A sum of squares for a Heisenberg magnet on a graph of six sites and six bonds

Site i has spin sᵢ and spin vector Sᵢ (ħ = 1). Enclose the lowest eigenvalue E₀ of
  (a) H = 3S₁·S₂ + S₂·S₃ + S₂·S₄ + S₃·S₅ + S₄·S₅ + 3S₅·S₆, with all spins 1/2
  (b) H = 2S₁·S₂ + S₂·S₃ + S₂·S₄ + S₃·S₅ + S₄·S₅ + S₅·S₆, with all spins 1/2
  (c) H = S₁·S₂ + 2S₂·S₃ + 2S₂·S₄ + 2S₃·S₅ + 2S₄·S₅ + S₅·S₆, with all spins 1/2

Bounds are rounded outwards (lower ones down, upper ones up). Percentages come from the rounded numbers as printed.

(a) The aim is to write the energy as a constant plus squares A†A, whose means cannot be negative. Write [i j] for 4Sᵢ·Sⱼ. For spins ½, [i j]² = 3 − 2[i j] and [i j][j k] + [j k][i j] = 2[i k]. H is unchanged by the site permutations (3 4) and (1 6)(2 5). Average the ground state over the group that these generate, and write ≃ between operators that then have equal means. Let K = 4H ≃ 6[1 2] + 4[2 3], and take
  A₁ = 9 − 2[3 6] − [4 6] + 3[5 6]
    A₁² = 123 − 44[3 6] − 20[4 6] + 36[5 6] + 4[3 4] − 12[3 5] − 6[4 5] ≃ 123 − 64[1 3] + 36[1 2] + 4[3 4] − 18[2 3]
  A₂ = 10 + [3 5] + [4 5] + 3[5 6]
    A₂² = 133 + 18[3 5] + 18[4 5] + 42[5 6] + 2[3 4] + 6[3 6] + 6[4 6] ≃ 133 + 36[2 3] + 42[1 2] + 2[3 4] + 12[1 3]
Let W = 2A₁² + 11A₂², and compare it with the energy term by term:
operator | coefficient in W | in 90K
[1 2] | 2·36 + 11·42 = 534 | 540
[2 3] | 2·(−18) + 11·36 = 360 | 360
[1 3] | 2·(−64) + 11·12 = 4 | 0
[3 4] | 2·4 + 11·2 = 30 | 0
1 | 2·123 + 11·133 = 1709 | 0
So 90K ≃ W − 1709 + 6[1 2] − 4[1 3] − 30[3 4]. As ⟨W⟩ ≥ 0 and each bracket is −3 or 1, 4E₀ ≥ (−1709 − 18 − 4 − 30)/90 = −587/30 ≥ −19.5667.

For an upper bound, take the state with
  the singlets S₁·S₂ = S₅·S₆ = −3/4
  S₃ᶻ = S₄ᶻ = 1/2
A bond between separate factors of the state gives ⟨Sᵢᶻ⟩⟨Sⱼᶻ⟩. This gives ⟨H⟩ = 3·(−3/4) + 3·(−3/4) = −9/2 = −4.5.

Hence −4.8917 ≤ E₀ ≤ −4.5, a gap of 8.7% of the trial energy's depth below the spectrum's mean (at 0). Numerically (uncertified) E₀ ≈ −4.8665, so the upper bound has 94% of the slack.

(b) H is unchanged by the site permutation (3 4). Average the ground state over the group that this generates, and write ≃ between operators that then have equal means. Let K = 4H ≃ 2[1 2] + 2[2 3] + 2[3 5] + [5 6], and take
  A₁ = 5 + [3 5] + [4 5] + [5 6]
    A₁² = 34 + 8[3 5] + 8[4 5] + 8[5 6] + 2[3 4] + 2[3 6] + 2[4 6] ≃ 34 + 16[3 5] + 8[5 6] + 2[3 4] + 4[3 6]
  A₂ = 5 + [1 2] − 2[1 4]
    A₂² = 40 + 8[1 2] − 28[1 4] − 4[2 4] ≃ 40 + 8[1 2] − 28[1 3] − 4[2 3]
  A₃ = 7 + 2[1 2] + [2 3] + [2 4]
    A₃² = 67 + 20[1 2] + 12[2 3] + 12[2 4] + 4[1 3] + 4[1 4] + 2[3 4] ≃ 67 + 20[1 2] + 24[2 3] + 8[1 3] + 2[3 4]
Let W = 10A₁² + 2A₂² + 7A₃²:
operator | in W | in 80K
[1 2] | 2·8 + 7·20 = 156 | 160
[2 3] | 2·(−4) + 7·24 = 160 | 160
[3 5] | 10·16 = 160 | 160
[5 6] | 10·8 = 80 | 80
[3 4] | 10·2 + 7·2 = 34 | 0
[3 6] | 10·4 = 40 | 0
[1 3] | 2·(−28) + 7·8 = 0 | 0
1 | 10·34 + 2·40 + 7·67 = 889 | 0
So 80K ≃ W − 889 + 4[1 2] − 34[3 4] − 40[3 6]. Thus 4E₀ ≥ (−889 − 12 − 34 − 40)/80 = −195/16 = −12.1875.

For an upper bound, take the state with
  S₃ + S₄ + S₆ (spin 3/2) and S₅ coupled to spin 1 up, with scalar product −5/4 and ⟨S₃ᶻ⟩ = ⟨S₄ᶻ⟩ = ⟨S₆ᶻ⟩ = 5/12, ⟨S₅ᶻ⟩ = −1/4
  the singlet S₁·S₂ = −3/4
In a group of sites at its largest spin p, Sᵢ acts as sᵢ/p times the group's spin, and an inner bond gives sᵢsⱼ. The moments follow from a rule: if spins p and q are coupled to total spin S with Sᶻ = S, the first has the mean z component [S(S+1) + p(p+1) − q(q+1)]/(2S + 2). This gives ⟨H⟩ = 2·(−3/4) − 5/12 − 5/12 − 5/12 = −11/4 = −2.75.

Hence −3.0469 ≤ E₀ ≤ −2.75, a gap of 11% of the trial energy's depth below the spectrum's mean (at 0). Numerically E₀ ≈ −3.0023, so the upper bound has 85% of the slack.

(c) H is unchanged by the site permutations (3 4) and (1 6)(2 5). Average the ground state over the group that these generate, and write ≃ between operators that then have equal means. Let K = 4H ≃ 2[1 2] + 8[2 3], and take
  A₁ = 3 − 2[1 3] + [2 3]
    A₁² = 24 − 20[1 3] + 4[2 3] − 4[1 2]
  A₂ = 9 + [1 2] + 2[2 3] + 2[2 4]
    A₂² = 108 + 16[1 2] + 28[2 3] + 28[2 4] + 4[1 3] + 4[1 4] + 8[3 4] ≃ 108 + 16[1 2] + 56[2 3] + 8[1 3] + 8[3 4]
Let W = 2A₁² + 5A₂²:
operator | in W | in 36K
[1 2] | 2·(−4) + 5·16 = 72 | 72
[2 3] | 2·4 + 5·56 = 288 | 288
[1 3] | 2·(−20) + 5·8 = 0 | 0
[3 4] | 5·8 = 40 | 0
1 | 2·24 + 5·108 = 588 | 0
So 36K ≃ W − 588 − 40[3 4]. Thus 4E₀ ≥ (−588 − 40)/36 = −157/9 ≥ −17.4445.

For an upper bound, take 4a + 3b − c, where a = (1,6)(2,3)(4,5), b = (1,6)(2,4)(3,5), c = (1,3)(2,5)(4,6) are products of singlets (↑↓ − ↓↑)/√2. Between two of them, Sᵢ·Sⱼ is −3/4 or 3/4 times the overlap if their bonds link i to j in an odd or even number of steps, and otherwise 0. So
  ⟨a|H|a⟩ = (3/4)(−2 − 2) = −3
  ⟨a|b⟩ = 1/2, ⟨a|H|b⟩ = (3/8)(−2 − 2 − 2 − 2) = −3
  ⟨a|c⟩ = 1/4, ⟨a|H|c⟩ = (3/16)(1 − 2 + 2 + 2 − 2 + 1) = 3/8
  ⟨b|H|b⟩ = (3/4)(−2 − 2) = −3
  ⟨b|c⟩ = −1/4, ⟨b|H|c⟩ = (−3/16)(−1 + 2 − 2 − 2 + 2 − 1) = 3/8
  ⟨c|H|c⟩ = (3/4)(0) = 0
and ⟨H⟩ = [16·(−3) + 24·(−3) − 8·(3/8) + 9·(−3) − 6·(3/8)]/[16 + 24·(1/2) − 8·(1/4) + 9 − 6·(−1/4) + 1] = −4.06.

Hence −4.3612 ≤ E₀ ≤ −4.06, a gap of 7.4% of the trial energy's depth below the spectrum's mean (at 0). Numerically E₀ ≈ −4.2210, so the upper bound has 53% of the slack.